Freezing one spin at a time: a lower bound for a 12-site piece of the triangular lattice in the Hubbard model

The sites, with one orbital each, lie on a triangular grid:

       1   2   3   4
 5   6       7       8
       9  10      11  12

The 14 nearest-neighbour bonds are 1–2–3–4, 5–6, 9–10, 11–12, 1–6, 2–7, 3–7, 4–8, 6–9, 7–10, 8–11 and 8–12. The Hamiltonian is H = −t Σ hᵢⱼ + U Σ nᵢ↑nᵢ↓, where hᵢⱼ = Σσ (c†ᵢσ cⱼσ + h.c.) hops along a bond. Here t = −1 and U = 6, so energies are in units of |t|.

We bound E₀, the lowest energy of this finite lattice model with eight electrons, from below using only 12×12 matrices.

Bounds are rounded outwards (lower ones down, upper ones up), unless marked “about”. Gaps and percentages come from the printed numbers.

The one-electron levels are −2.101, −1.876, −1.309, −1.180, −1, −0.642, 0.043, 0.598, 1.056, 1.695, 2.160 and 2.556, so eight free electrons close a shell below a gap of 0.180. Minimizing the one-body part and the interaction separately gives about −12.93. From above, the best determinant found, with Sᶻ = 1, gives −8.021 and a Lanczos vector of spin 1 over 245,025 determinants gives E₀ ≤ −9.167, a correlation energy of 1.146.

Every multiplet has a state with four electrons of each spin. Write H = H↑ + H↓, where H↑ has the up spins' one-body terms and half of the interaction. The down electrons don't move in H↑ (a Falicov–Kimball model), so its minimum is found by freezing them on four sites, raising those by 3, and filling the lowest four levels. H↓ has the same minimum. There are 495 patterns, in 375 symmetry classes, and all were bounded in interval arithmetic in 0.01 s. These are the lowest eight and the highest two. A bond is cut if just one of its ends holds a frozen electron.

frozen on | equivalent patterns | bonds cut | moving electrons there | energy ≥
{5, 8, 11, 12} | 1 | 2 | 0.06 | −5.6437
{5, 10, 11, 12} | 1 | 5 | 0.12 | −5.5541
{1, 5, 11, 12} | 1 | 5 | 0.13 | −5.5485
{3, 5, 11, 12} | 1 | 6 | 0.12 | −5.5383
{9, 10, 11, 12} | 1 | 4 | 0.11 | −5.5048
{5, 9, 11, 12} | 1 | 5 | 0.13 | −5.5018
{5, 6, 9, 10} | 1 | 2 | 0.06 | −5.4671
{1, 5, 6, 9} | 1 | 2 | 0.05 | −5.4642
{2, 6, 8, 10} | 1 | 11 | 0.38 | −4.0762
{2, 3, 6, 8} | 1 | 10 | 0.38 | −4.0493

With {5, 8, 11, 12} frozen, the filled levels are −2.037, −1.705, −1.067 and −0.835, and the next is 0.183. Before rounding, the filled levels add up to the table's first energy, so E₀ ≥ 2×(−5.6437) = −11.2874. That closes 44% of the distance from −12.93 to the upper bound and leaves 185% of the correlation energy.

Nothing yet makes the frozen and the moving electrons share one density, as the two spins do at Sᶻ = 0 in any multiplet. Adding Σ wᵢ(nᵢ↑ − nᵢ↓) to H↑ and subtracting it from H↓ leaves H unchanged, and keeps the halves mirror images. A moving electron now pays wᵢ and a frozen one −wᵢ. The table gives mean densities per spin and site for the pattern above, each rounded on its own, and tuned values of w, with w₁ = 0.

equivalent sites | frozen | moving | trial state | w
1 | 0 | 0.46 | 0.31 | 0
2 | 0 | 0.55 | 0.34 | 0.38
3 | 0 | 0.49 | 0.33 | 0.3
4 | 0 | 0.42 | 0.36 | 0.1
5 | 1 | 0.03 | 0.31 | −0.08
6 | 0 | 0.53 | 0.34 | 0.39
7 | 0 | 0.53 | 0.35 | 0.22
8 | 1 | 0.03 | 0.36 | 0.27
9 | 0 | 0.48 | 0.29 | 0.12
10 | 0 | 0.48 | 0.34 | 0.21
11, 12 | 1 | 0.001 | 0.34 | 0.15

lowest patterns now | bonds cut | filled levels' sum ≥ | Σw over the pattern | energy ≥
{1, 2, 3, 7} | 3 | −4.3821 | 0.9 | −5.2821
{5, 6, 9, 10} | 2 | −4.6358 | 0.64 | −5.2758
{2, 3, 4, 7} | 3 | −4.2736 | 1 | −5.2736
{3, 7, 9, 10} | 4 | −4.4225 | 0.85 | −5.2725
{5, 8, 11, 12} | 2 | −4.7786 | 0.49 | −5.2686
{6, 8, 11, 12} | 4 | −4.3078 | 0.96 | −5.2678

So E₀ ≥ 2×(−5.2821) = −10.5642, and the gap shrinks by 34%, to 122% of the correlation energy. For other U and electron numbers N the same steps give:

U | N | a lowest pattern at w = 0 | bonds cut | E₀ ≥ | with tuned w | E₀ ≤ (determinant)
−4 | 8 | {2, 6, 7, 8} | 10 | −23.218 | −22.629 | −21.049
0.5 | 8 | {1, 5, 11, 12} | 5 | −12.627 | −12.263 | −12.144
2 | 8 | {1, 5, 11, 12} | 5 | −11.954 | −11.286 | −10.422
4 | 8 | {5, 8, 11, 12} | 2 | −11.453 | −10.762 | −8.832
8 | 8 | {5, 8, 11, 12} | 2 | −11.194 | −10.451 | −7.682
16 | 8 | {5, 8, 11, 12} | 2 | −11.034 | −10.260 | −7.466
6 | 2 | {11} | 2 | −4.203 | −4.003 | −3.977
6 | 4 | {11, 12} | 2 | −7.841 | −7.258 | −6.503
6 | 6 | {8, 11, 12} | 1 | −10.083 | −9.372 | −8.115
6 | 10 | {1, 4, 5, 9, 10} | 7 | −10.861 | −9.428 | −6.530
6 | 12 | {1, 4, 5, 7, 9, 11} | 12 | −6.877 | −6.452 | −3.928
6 | 14 | {2, 4, 6, 7, 8, 10, 11} | 10 | 1.816 | 2.324 | 5.166